The C2–O7 π bond order in uracil from density matrices under an energy cap

Uracil, C₄H₄N₂O₂, is the planar ring NH–C(O)–NH–C(O)–CH–CH, numbered 1 to 6 in that order, with O7 on C2 and O8 on C4. The ring atoms lie on a circle in the yz plane, with z pointing from its centre to N1 and numbers increasing from +z towards +y, and outside bonds are radial. It has N1–C2 = 1.39, C2–N3 = 1.39, N3–C4 = 1.40, C4–C5 = 1.47, C5–C6 = 1.36, C6–N1 = 1.37, C2–O7 = 1.22, C4–O8 = 1.22, N–H = 1.01 and C–H = 1.09 Å. Ĥ is the Coulomb Hamiltonian of 10 π electrons (48 more are frozen) in 8 orbitals: π₁² π₂² π₃² π₄² π₅² of Hartree–Fock (RHF) in cc-pVDZ, and the 3 virtual π combinations closest to the STO-3G space. Its rounded integrals define a finite-basis problem, not the continuum one. Energies are in mEh, with totals counted from E(RHF) = −412.495 Eh. The Fock levels are π₁ −660 (25% on C2), π₂ −562 (30% on O8), π₃ −518 (25% on O7), π₄ −424 (44% on N3), π₅ −358 (44% on C5), π₆ 184 (41% on C6), π₇ 247 (48% on C2) and π₈ 386 (28% on C4). Percentages are uncertified weights of orbitals on atoms and, below, of vectors in excitations i → a of the RHF determinant (only the largest are listed).

ψ is the lowest of 1176 ¹A′ states (in Cs), and A is the C2–O7 π bond order, ½(u†v + v†u) summed over spin, for their atomic p_x orbitals u and v. Operators are projected on these states. Atomic orbitals are the valence STO-3G functions, projected on the active orbitals and Löwdin-orthogonalized. Enclose ⟨A⟩ in ψ by semidefinite programs over the 1108 elements of the one- and two-electron density matrices, given the electron number N, the spin S and an upper bound U on the energy. Bounds are rounded outwards. Widths are taken from the printed bounds; other table entries, intermediate steps and diagnostics use unrounded values.

The one-electron matrix of A has the rounded eigenvalues −0.5, 0 (×6), 0.5. Filling the unrounded ones from either end with 5 pairs gives A₋ = −1 ≤ A ≤ A₊ = 1. Shell by shell, RHF gives 2×0.1634 (π₁) + 2×0.0509 (π₂) + 2×0.1482 (π₃) + 2×0.0297 (π₄) − 2×0.0117 (π₅) ≈ 0.761. Every state has ⟨O†O⟩ ≥ 0 for O ~ aa (D), a†a† (Q) and a†a (G), and ⟨O†O + OO†⟩ ≥ 0 for aaa (T1). For O ~ a†a that keep its spin and spatial symmetry, the eigenstate ψ also obeys 28 Brillouin equations ⟨[Ĥ, O]⟩ = 0 (B) and, being the lowest, stability, ⟨[O†, [Ĥ, O]]⟩ ≥ 0 (St). So ⟨A⟩ lies between the extremes of A over all density matrices that pass these tests and have ⟨Ĥ⟩ ≤ U; no gap is needed. With U = −65.56, from full CI, verified dual solutions give these intervals, whose widths are in units of 0.0118, the distance from RHF's 0.7610 to the uncertified true 0.7492:
conditions | largest block | seconds | energy ≥ | ⟨A⟩ | width
D and occupations ≤ 2 | 36 | 1.6 | −3839 | [A₋, A₊] | 170
DQ | 36 | 2.2 | −203 | [−0.18, 0.92] | 93
DQG | 64 | 6.7 | −72.7 | [0.65, 0.82] | 14
DQG + B | 64 | 6.5 | −72.7 | [0.708, 0.765] | 4.8
DQG + T1 | 168 | 25 | −68.6 | [0.69, 0.80] | 9.3
DQG + T1 + B | 168 | 24 | −68.6 | [0.725, 0.761] | 3.1

B removes 66% of the DQG width. It cannot raise the energy bound, since the relaxed set is closed under orbital rotations. T1 takes the distance from that bound to U from 7.14 to 3.04, for which a square-root law predicts a width of 0.17×√(3.04/7.14) ≈ 0.11; it is 0.11. Keeping occupations between 0 and 2, DQG + B gives [0.702, 0.766] without D, [0.56, 0.79] without Q and [−0.13, 0.81] without G.

On states of this N and S, with the squares O†O sorted by O's spin, the DQG certificates read, with rounded multipliers, A − 0.65 ⪰ 0.00625(U − Ĥ) + squares, whose mean in ψ includes 34% from singlet G, 34% from singlet Q and 20% from triplet G; and 0.82 − A ⪰ 0.00482(U − Ĥ) + squares, whose mean in ψ includes 43% from singlet G, 27% from singlet Q and 18% from triplet G. DQG's extreme one-electron density matrices (uncertified) differ most in:
element | of A | at the minimum | in ψ | at the maximum
π₄–π₇ | 0.166 | −0.091 | 0.011 | 0.104
π₅–π₇ | 0.106 | −0.068 | 0.015 | 0.080
π₄–π₈ | 0.085 | −0.042 | 0.015 | 0.045
π₃–π₇ | 0.105 | −0.018 | 0.022 | 0.063
The minimum has |⟨[Ĥ, O]⟩| = 110 for the rotation of π₄ into π₇, and a violated doublet T1 condition, led by a(π₅) a(π₅) a(π₈). The maximum has |⟨[Ĥ, O]⟩| = 110 for the rotation of π₄ into π₇, and a violated doublet T1 condition, led by a(π₅) a(π₅) a(π₈).

Looser caps give these intervals, beside the extremes over genuine states under the same cap:
cap U | all ¹A′ states (uncertified) | DQG | DQG + B | DQG + B + St
none | – | [A₋, A₊] | [−0.86, 0.95] | [−0.09, 0.90]
0 (RHF) | [0.45, 0.94] | [0.42, 0.95] | [0.55, 0.80] | [0.55, 0.80]
−62.4 (CISD) | [0.69, 0.80] | [0.64, 0.84] | [0.699, 0.769] | [0.699, 0.769]
−65.56 (full CI) | [0.7470, 0.7514] | [0.65, 0.82] | [0.708, 0.765] | [0.708, 0.765]

Under the RHF and CISD caps, DQG + B gives a narrower interval than perfect knowledge of which density matrices belong to states would. With no cap, B and St leave 50% of DQG's interval, and B alone 90%.